Ground-state bootstrap of a soft mode with three components

On the whole of ℝ³, with ħ = 1, H = ½(p_x² + p_y² + p_z²) + V and
  V = −0.5(x² + y² + z²) + (x² + y² + z²)² − (xy + yz + xz).
Bound the ground energy E₀ on both sides.

Bounds, including derived ones, are rounded outwards (lower ones down, upper ones up). Widths and growth factors come from the printed numbers, and keep two significant digits.

Expanded, V = x⁴ + 2x²y² + 2x²z² + y⁴ + 2y²z² + z⁴ − 0.5x² − xy − xz − 0.5y² − yz − 0.5z². The ground state is invariant under (x, y, z) → (−x, −y, −z), (y, z) → (z, y) and (x, y) → (y, x). The partial derivatives of V are
  V_x = 4x³ + 4xy² + 4xz² − x − y − z
  V_y = 4x²y + 4y³ + 4yz² − x − y − z
  V_z = 4x²z + 4y²z + 4z³ − x − y − z
Stationarity, ⟨[H, O]⟩ = 0, gives
  O = xp_x: ⟨p_x²⟩ = 4⟨x⁴⟩ + 4⟨x²y²⟩ + 4⟨x²z²⟩ − ⟨x²⟩ − ⟨xy⟩ − ⟨xz⟩
So E₀ = ⟨ε⟩, with ε = 3x⁴ + 6x²y² + 6x²z² + 3y⁴ + 6y²z² + 3z⁴ − x² − 2xy − 2xz − y² − 2yz − z².

Every state has ⟨O†O⟩ ≥ 0, and the ground state also has ⟨O†[H, O]⟩ ≥ 0, as O cannot lower its energy. For O = ∂_x + W, with a polynomial W, these are ⟨P⟩ ≥ 0 and ⟨N⟩ ≥ 0, where
  P = xV_x + W² − W_x, N = ½V_xx − 2WV_x + 0.5|∇W|², and likewise in the other variables.

From below:
  O = ∂_x + 1.7x − 0.3y − 0.3z: P₁ = 4x⁴ + 4x²y² + 4x²z² + 1.89x² − 2.02xy − 2.02xz + 0.09y² + 0.18yz + 0.09z² − 1.7
  O = ∂_y − 0.3x + 1.7y − 0.3z: P₂ = 4x²y² + 4y⁴ + 4y²z² + 0.09x² − 2.02xy + 0.18xz + 1.89y² − 2.02yz + 0.09z² − 1.7
  O = ∂_z − 0.3x − 0.3y + 1.7z: P₃ = 4x²z² + 4y²z² + 4z⁴ + 0.09x² + 0.18xy − 2.02xz + 0.09y² − 2.02yz + 1.89z² − 1.7
  ε − 0.5P₁ − 0.5P₂ − 0.5P₃ = x⁴ + 2x²y² + 2x²z² + y⁴ + 2y²z² + z⁴ − 2.035x² − 0.07xy − 0.07xz − 2.035y² − 0.07yz − 2.035z² + 2.55
This equals 1.43 + vᵀGv, where the positive pivots of G's Gaussian elimination show that it is a sum of squares:
  v = (z², yz, y², xz, xy, x², 1), G = [1, 0, 0.9, 0, 0.1, 0.9, −1.0175; 0, 0.2, 0, −0.1, −0.05, 0.1, −0.035; 0.9, 0, 1, 0.05, 0, 0.9, −1.0175; 0, −0.1, 0.05, 0.2, −0.1, 0, −0.035; 0.1, −0.05, 0, −0.1, 0.2, 0, −0.035; 0.9, 0.1, 0.9, 0, 0, 1, −1.0175; −1.0175, −0.035, −1.0175, −0.035, −0.035, −1.0175, 1.12], pivots ≈ 1.0, 0.20, 0.19, 0.14, 0.060, 0.092, 0.0070
Hence E₀ ≥ 1.43.

From above:
  O = ∂_x + 2.6x − 0.1y − 0.1z: N₄ = −20.8x⁴ + 0.8x³y + 0.8x³z − 20.8x²y² − 20.8x²z² + 0.8xy³ + 0.8xy²z + 0.8xyz² + 0.8xz³ + 11.2x² + 5xy + 5xz + 1.8y² − 0.4yz + 1.8z² + 2.89
  O = ∂_y − 0.1x + 2.6y − 0.1z: N₅ = 0.8x³y − 20.8x²y² + 0.8x²yz + 0.8xy³ + 0.8xyz² − 20.8y⁴ + 0.8y³z − 20.8y²z² + 0.8yz³ + 1.8x² + 5xy − 0.4xz + 11.2y² + 5yz + 1.8z² + 2.89
  O = ∂_z − 0.1x − 0.1y + 2.6z: N₆ = 0.8x³z + 0.8x²yz − 20.8x²z² + 0.8xy²z + 0.8xz³ + 0.8y³z − 20.8y²z² + 0.8yz³ − 20.8z⁴ + 1.8x² − 0.4xy + 5xz + 1.8y² + 5yz + 11.2z² + 2.89
  −ε − 0.18N₄ − 0.18N₅ − 0.18N₆ = 0.744x⁴ − 0.288x³y − 0.288x³z + 1.488x²y² − 0.288x²yz + 1.488x²z² − 0.288xy³ − 0.288xy²z − 0.288xyz² − 0.288xz³ + 0.744y⁴ − 0.288y³z + 1.488y²z² − 0.288yz³ + 0.744z⁴ − 1.664x² + 0.272xy + 0.272xz − 1.664y² + 0.272yz − 1.664z² − 1.5606
This equals −2.64 + vᵀGv:
  v = (z², yz, y², xz, xy, x², 1), G = [0.744, −0.144, 0.63, −0.144, −0.09, 0.63, −0.832; −0.144, 0.228, −0.144, −0.054, −0.056, −0.09, 0.136; 0.63, −0.144, 0.744, −0.088, −0.144, 0.63, −0.832; −0.144, −0.054, −0.088, 0.228, −0.054, −0.144, 0.136; −0.09, −0.056, −0.144, −0.054, 0.228, −0.144, 0.136; 0.63, −0.09, 0.63, −0.144, −0.144, 0.744, −0.832; −0.832, 0.136, −0.832, 0.136, 0.136, −0.832, 1.0794], pivots ≈ 0.74, 0.20, 0.21, 0.16, 0.11, 0.15, 0.016
Hence E₀ ≤ 2.64.

Give weight 1 to x, y and z and weight 2 to each momentum. Both conditions, for all O up to a total weight, and stationarity, for products of two such O, form a semidefinite program in the moments. Its least and greatest ⟨H⟩ bound E₀, and its duals are checked exactly. The width between the bounds is relative to the zero-point energy, E₀ − min V ≈ 2.53.

constraints | free moments | lower | upper | width | seconds
⟨V⟩ with position moments only | 6 | −0.5626 | none | — | 0.04
weight 2, without ⟨O†[H, O]⟩ ≥ 0 | 6 | 1.49 | none | — | 0.04
weight 2 (13 operators) | 6 | 1.49 | 2.53 | 0.41 | 0.07
weight 3 (32 operators) | 15 | 1.9629 | 2.08 | 0.046 | 0.2
weight 4 (71 operators) | 29 | 1.969245 | 1.9705 | 5.0×10⁻⁴ | 0.8
weight 5 (140 operators) | 54 | 1.96927729 | 1.96927796 | 2.6×10⁻⁷ | 4

Trial states give E₀ ≤ 2.037 (Hartree product) and E₀ ≤ 1.96927734 (24 oscillator states a variable). The bootstrap's upper bound passes the first at weight 4.

With constraints left out at weight 4, each bound's distance from the opposite end of the best interval, [1.96927729, 1.96927734], grows by the factor in brackets:

restriction | lower | upper
momenta appear in no product | 1.951 (×570) | 2.52 (×450)
no product of two momenta | 1.96893 (×11) | 1.9707 (×1.2)
no O above weight 2 mixes variables | 1.902 (×2100) | 2.17 (×160)
⟨O†[H, O]⟩ ≥ 0 only to weight 3, stationarity kept | 1.9629 (×200) | 2.08 (×91)
⟨O†O⟩ only to weight 3 | 1.9643 (×150) | 1.991 (×18)

The same constraints bound other means. The further columns are uncertified.

mean of | certified at weight 4 | a loose optimum at weight 2, without ⟨O†[H, O]⟩ ≥ 0 | Hartree product state
x² | [0.26800, 0.26855] | 0.3333 | 0.26
xy | [0.03652, 0.03694] | 0.083 | 0 within 10⁻⁴
x⁴ | [0.19728, 0.19775] | 0.1944 | 0.18
p_x² | [0.98919, 0.98968] | 0.83 | 0.99

The loose optimum has ⟨x⁴⟩/⟨x²⟩² = 1.75, while the true ratio is in [2.735, 2.754]. O = x + 0.88y + 0.88z − 0.07x³ − 0.09x²y − 0.09x²z − 0.12xy² − 0.12xz² has zero mean, ⟨O[H, O]⟩ ≤ 1.1068 and ⟨O²⟩ ≥ 0.7614, so E₁ − E₀ ≤ 1.454 (diagonalization gives 1.436). The variance of x is at least 0.268, so the dipole sum rule makes its polarizability at least 4 × 0.268² ≥ 0.287.